Exactly solvable pieces for the mixed-spin (1/2, 1) Heisenberg model on a bond-depleted kagome lattice, J = (2/3, 1, 1/2)

Spins 1/2 (A sites) and 1 (B sites) sit on an infinite kagome lattice with 1/6 of its bonds removed. Its 2D cell has nine sites (A1 to A3, B1 to B6), and B4(0,−1) is B4 shifted by (0,−1) cells. Each cell's 15 bonds form three symmetry classes:
class 1, J₁ = 2/3: A1–B1, A1–B3, A2–B2, A2–B4(0,−1), A3–B5(−1,1), A3–B6 (making three-site paths)
class 2, J₂ = 1: A1–A2(1,0), A1–A3(1,0), A2–A3 (making triangles)
class 3, J₃ = 1/2: B1–B2, B1–B5, B2–B5, B3–B4, B3–B6, B4–B6 (making triangles)
H = Σ J Sᵢ·Sⱼ counts each bond once, with ħ = 1. Bound the ground-state energy per site, e.

Decimal bounds are rounded outwards (lower ones down, upper ones up). Gaps and percentages come from the printed numbers.

Let cₖ be the mean of ⟨S·S⟩ over class k. The classes have 2/3, 1/3 and 2/3 bonds per site, so e = (4/9)c₁ + (1/3)c₂ + (1/3)c₃. An operator inequality on a small piece, averaged over its symmetry copies, constrains c₁, c₂ and c₃ in any state. Minimizing e under such constraints gives a lower bound. A piece's sites are numbered as listed, and a sum of spins shares its letter with its quantum number.

Single bonds allow −1 ≤ c₁ ≤ 1/2 for spins 1/2 and 1, −3/4 ≤ c₂ ≤ 1/4 for spins 1/2 and 1/2 and −2 ≤ c₃ ≤ 1 for spins 1 and 1, so e ≥ −49/36, with the optimum c = (−1, −3/4, −2).

Stars.
(a) On the three-arm star {A1, A2(1,0), A3(1,0), B1}, K = S₂+S₃+S₄ and T = S₁+K give S₁·K = (1/2)T(T+1) − (1/2)K(K+1) − 3/8, with minimum −3/2 at (K, T) = (2, 3/2) (next −1 at (1, 1/2), then 0 at (0, 1/2)). Its bonds 1–4 (class 1) and 1–2, 1–3 (class 2) give c₁ + 2c₂ ≥ −3/2, which the last optimum's −5/2 violates.
(b) On the three-arm star {B1, A1, B2, B5}, K = S₂+S₃+S₄ and T = S₁+K give S₁·K = (1/2)T(T+1) − (1/2)K(K+1) − 1, with minimum −7/2 at (K, T) = (5/2, 3/2) (next −5/2 at (3/2, 1/2)). Its bonds 1–2 (class 1) and 1–3, 1–4 (class 3) give c₁ + 2c₃ ≥ −7/2, which the last optimum's −5 violates.
(c) On the four-arm star {A1, A2(1,0), A3(1,0), B1, B3}, K = S₂+S₃+S₄+S₅ and T = S₁+K give S₁·K = (1/2)T(T+1) − (1/2)K(K+1) − 3/8, with minimum −2 at (K, T) = (3, 5/2) (next −3/2 at (2, 3/2), then −1 at (1, 1/2)). Its bonds 1–4, 1–5 (class 1) and 1–2, 1–3 (class 2) give 2c₁ + 2c₂ ≥ −2, which the last optimum's −7/2 violates.
By (a), (b) and (c), e = (1/18)(c₁ + 2c₂) + (1/6)(c₁ + 2c₃) + (1/9)(2c₁ + 2c₂) ≥ −1/12 − 7/12 − 2/9 = −8/9, now at c = (−1/2, −1/2, −3/2).

Simplices.
(d) On the triangle {B1, B2, B5}, T = S₁+S₂+S₃ gives S₁·S₂ + S₁·S₃ + S₂·S₃ = (1/2)T(T+1) − 3, with minimum −3 at T = 0 (next −2 at 1, then 0 at 2). Its three bonds of class 3 give 3c₃ ≥ −3, which the last optimum's −9/2 violates.
The new optimum also rests on a piece of an earlier kind.
(e) On the two-arm star {A1, B1, B3}, K = S₂+S₃ and T = S₁+K give S₁·K = (1/2)T(T+1) − (1/2)K(K+1) − 3/8, with minimum −3/2 at (K, T) = (2, 3/2) (next −1 at (1, 1/2), then 0 at (0, 1/2)). Its two bonds of class 1 give 2c₁ ≥ −3/2, which the last optimum's −1 satisfies.
By (e), (c) and (d), e = (1/18)(2c₁) + (1/6)(2c₁ + 2c₂) + (1/9)(3c₃) ≥ −1/12 − 1/3 − 1/3 = −3/4, now at c = (−3/4, −1/4, −1).

Pieces with weighted inner bonds.
(f) On the tailed triangle {B1, A1, B2, B5}, K = S₃+S₄, L = S₂+K and T = S₁+L give 2S₁·L + S₃·S₄ = T(T+1) − L(L+1) + (1/2)K(K+1) − 4, with minimum −6 at (K, L, T) = (1, 3/2, 1/2) and (2, 5/2, 3/2) (next −4 at (0, 1/2, 1/2) and (2, 3/2, 1/2)). Its bonds 1–2 (class 1) and 1–3, 1–4, 3–4 (class 3), counted with their weights, give 2c₁ + 5c₃ ≥ −6, which the last optimum's −13/2 violates.
(g) On the 5-site piece {A1, B1, B3, A2(1,0), A3(1,0)}, K = S₄+S₅, L = S₂+S₃+K and T = S₁+L give 2S₁·L + S₄·S₅ = T(T+1) − L(L+1) + (1/2)K(K+1) − 3/2, with minimum −15/4 at (K, L, T) = (0, 2, 3/2) and (1, 3, 5/2) (next −11/4 at (0, 1, 1/2) and (1, 2, 3/2)). Its bonds 1–2, 1–3 (class 1) and 1–4, 1–5, 4–5 (class 2), counted with their weights, give 4c₁ + 5c₂ ≥ −15/4, which the last optimum's −17/4 violates.
By (e), (f) and (g), e = (1/45)(2c₁) + (1/15)(2c₁ + 5c₃) + (1/15)(4c₁ + 5c₂) ≥ −1/30 − 2/5 − 1/4 = −41/60, now at c = (−3/4, −3/20, −9/10).

Trial states give upper bounds.
Point the spins in a plane, with A1 at 0°, A2 at 120°, A3 at 240°, B1 at 180°, B2 at 300°, B3 at 180°, B4 at 300°, B5 at 60°, B6 at 60° in every cell. Then c₁ = (1/2)cos 180°, c₂ = (1/4)cos 120° and c₃ = cos 120°, so e ≤ −31/72 < −0.4305.
Put A3, B1, B2, B3 and B4 down and A1, A2, B5 and B6 up in every cell. Then 6 of 6, 2 of 3 and 4 of 6 bonds are antiparallel, so c = (−1/2, −1/12, −1/3) and e ≤ −13/36 < −0.3611.
On each antiparallel bond, with i up and j down, now apply exp(−2iθ SˣᵢSʸⱼ), and write s = sin θ, u = cos θ. These gates commute, and a partner of spin S shortens a site's mean spin by u^(2S). Summing 2S over a site's partners gives m = 5 (A1, A2, B5, B6), 6 (A3) and 3 (B1, B2, B3, B4). With g = uᵐ⁻¹, a gated bond's ⟨S·S⟩ is multiplied by gᵢgⱼ + s(gᵢ + gⱼ), and any other's by u^(2S) for each partner that its ends don't share:
  c₁ = −(1/3)u⁶ − (1/6)u⁹ − (1/3)su² − (1/2)su⁴ − (1/6)su⁵
  c₂ = (1/12)u⁸ − (1/6)u⁹ − (1/6)su⁴ − (1/6)su⁵
  c₃ = (1/3)u² − (2/3)u⁶ − (2/3)su² − (2/3)su⁴
At s = 0.27, c ≈ (−0.6209, −0.1329, −0.5438) and e ≤ −0.5015.
Or isolate the bond {A1, B1}, the bond {A2, A3}, the bond {B2, B5} and the triangle {B3, B4, B6}, repeated in every cell. Rotation-averaged ground states make all other bonds vanish. On {B3, B4, B6}, T = S₁+S₂+S₃ gives (1/2)(S₁·S₂ + S₁·S₃ + S₂·S₃) = (1/4)T(T+1) − 3/2, with minimum −3/2 at T = 0. So e ≤ (−2/3 − 3/4 − 1 − 3/2)/9 = −47/108 < −0.4351.

Each row keeps the pieces above it, except in the last column. Gaps run from the exact fractions above to the −0.5015 of the gated state, relative to its magnitude.
pieces added | inequalities kept for these pieces (the strongest for each left side) | e ≥ | gap | e ≥ from these and single bonds
single bonds | 6 | −1.3612 | 171% | −1.3612
stars | 8 | −0.8889 | 77% | −0.8889
simplices | 2 | −0.7500 | 50% | −0.8612
pieces with weighted inner bonds | 11 | −0.6834 | 36% | −0.6945
The last column also rests on:
  3c₂ ≥ −3/4, from equal weights on the triangle {A1, A2(1,0), A3(1,0)}
  for simplices, e = (4/9)c₁ + (1/9)(3c₂) + (1/9)(3c₃) ≥ −4/9 − 1/12 − 1/3 = −31/36
  for pieces with weighted inner bonds, e = (2/45)c₁ + (1/15)(2c₁ + 5c₃) + (1/15)(4c₁ + 5c₂) ≥ −2/45 − 2/5 − 1/4 = −25/36
Of the inequalities kept in all rows together, 13 aren't printed above, as no bound in the table needs them.

So −0.6834 ≤ e ≤ −0.5015. The gated state leaves slack 0.2582 in (e), 2.0392 in (f) and 0.6019 in (g). Multiplied by 1/45, 1/15 and 1/15, that is 3%, 75% and 22% of the gap of 0.1819. With e ≤ −0.5015, single bonds and the lettered inequalities force −0.750 ≤ c₁ ≤ 0.185; −1.000 ≤ c₃ ≤ −0.354.

Varying J₁ alone also uses:
  3c₂ ≥ −3/4, as above
The bound is then a broken line:
J₁ | optimal c | e ≥
0 to 1/5 | (−1/2, −1/4, −1) | −5/12 − (1/3)J₁
1/5 to 3/5 | (−5/8, −1/4, −19/20) | −2/5 − (5/12)J₁
3/5 to 2 | (−3/4, −3/20, −9/10) | −7/20 − (1/2)J₁